Making a bootstrap see the offset charge of a Cooper-pair box with Josephson energy −2 cos φ

An island has H = 4(n − g)² + V in units of e²/2C, with V = −2 cos φ and offset charge g = 0.25. The phase has period 2π, and n = −i d/dφ counts Cooper pairs, with no cut-off. Bound the ground energy E₀.

Bounds, including those on the charging energy, ε and the shift, are rounded outwards (lower ones down, upper ones up). Gaps and percentages come from the printed numbers.

The charging energy is 4n² − 2n + 0.25. With u = exp(iφ), n − g has the same commutators as n, so squares alone can't prove more than the ground energy at g = 0. But charges are integers, which makes P = n(n − 1) nonnegative.

Subtracting
  n(n − 1)
leaves the charging energy 3n² − n + 0.25, which is at least 0.1666 for all real n. Its offset can only raise the energy, so E₀ ≥ 0.1666 + min ε, where ε is the local energy of any exp F under 3n² + V. Take
  F = 0.44 cos φ
  ∂F = −0.44 sin φ
  ε = −0.2904 − 0.68 cos φ + 0.2904 cos 2φ
A sum of squares proves ε ≥ −0.78, so E₀ ≥ −0.6134. With more harmonics,
  F = 0.55 cos φ − 0.02 cos 2φ
  ε = −0.45615 − 0.284 cos φ + 0.21375 cos 2φ − 0.066 cos 3φ + 0.0024 cos 4φ
Now ε ≥ −0.68, so E₀ ≥ −0.5134. On the charge states −1, 0, 1, 2,
  H = [6.25, −1, 0, 0; −1, 0.25, −1, 0; 0, −1, 2.25, −1; 0, 0, −1, 12.25],
and the vector (0.15, 1, 0.4, 0.03) gives E₀ ≤ −0.3061.

Level L imposes ⟨O†O⟩ ≥ 0 on products of up to L of V's exponentials, or up to L − 1 and one charge, and ⟨O†PO⟩ ≥ 0 on products of up to L − 1. The duals are checked exactly. The gap is the distance to the best upper bound, relative to the shift E₀(g) − E₀(0) ≈ 0.148.

L | free moments | lower bound without P | with P | gap | seconds
1 | 5 | −0.67 | −0.613 | 2.1 | 0.01
2 | 11 | −0.468 | −0.328 | 0.14 | 0.01
3 | 17 | −0.45569 | −0.30802 | 0.0050 | 0.02
4 | 23 | −0.455158 | −0.307300 | 9.9×10⁻⁵ | 0.03
5 | 29 | −0.45513923 | −0.30728557 | 1.5×10⁻⁶ | 0.04

A trial state with |n| ≤ 30 gives E₀ ≤ −0.30728535. At g = 0, the last bound without P and a similar trial state put E₀(0) in [−0.45513923, −0.45513860], so the shift lies in [0.14785303, 0.14785388]. At level 2 the heaviest term with P is about 1.7 O†PO, with O ≈ 1 − 0.1u − 0.2u⁻¹, rounded to tenths and without any smaller terms.

kept at level 3 (selected cases) | lower bound | part of the full gain
no P | −0.4557 | 0%
only ⟨P⟩ ≥ 0 | −0.4071 | 32.9%
⟨O†PO⟩ with up to one exponential | −0.3152 | 95.2%
everything | −0.3081 | 100%

The last optimum without P has ⟨n⟩ = g and ⟨n(n − 1)⟩ = −0.092, which no integer charge allows.

As the offset varies:

g | E₀, from level 3 and a trial state
0.1 | [−0.43020, −0.42941]
0.2 | [−0.35773, −0.35677]
0.3 | [−0.25375, −0.25336]
0.4 | [−0.153806, −0.153710]
0.5 | [−0.110284, −0.110248]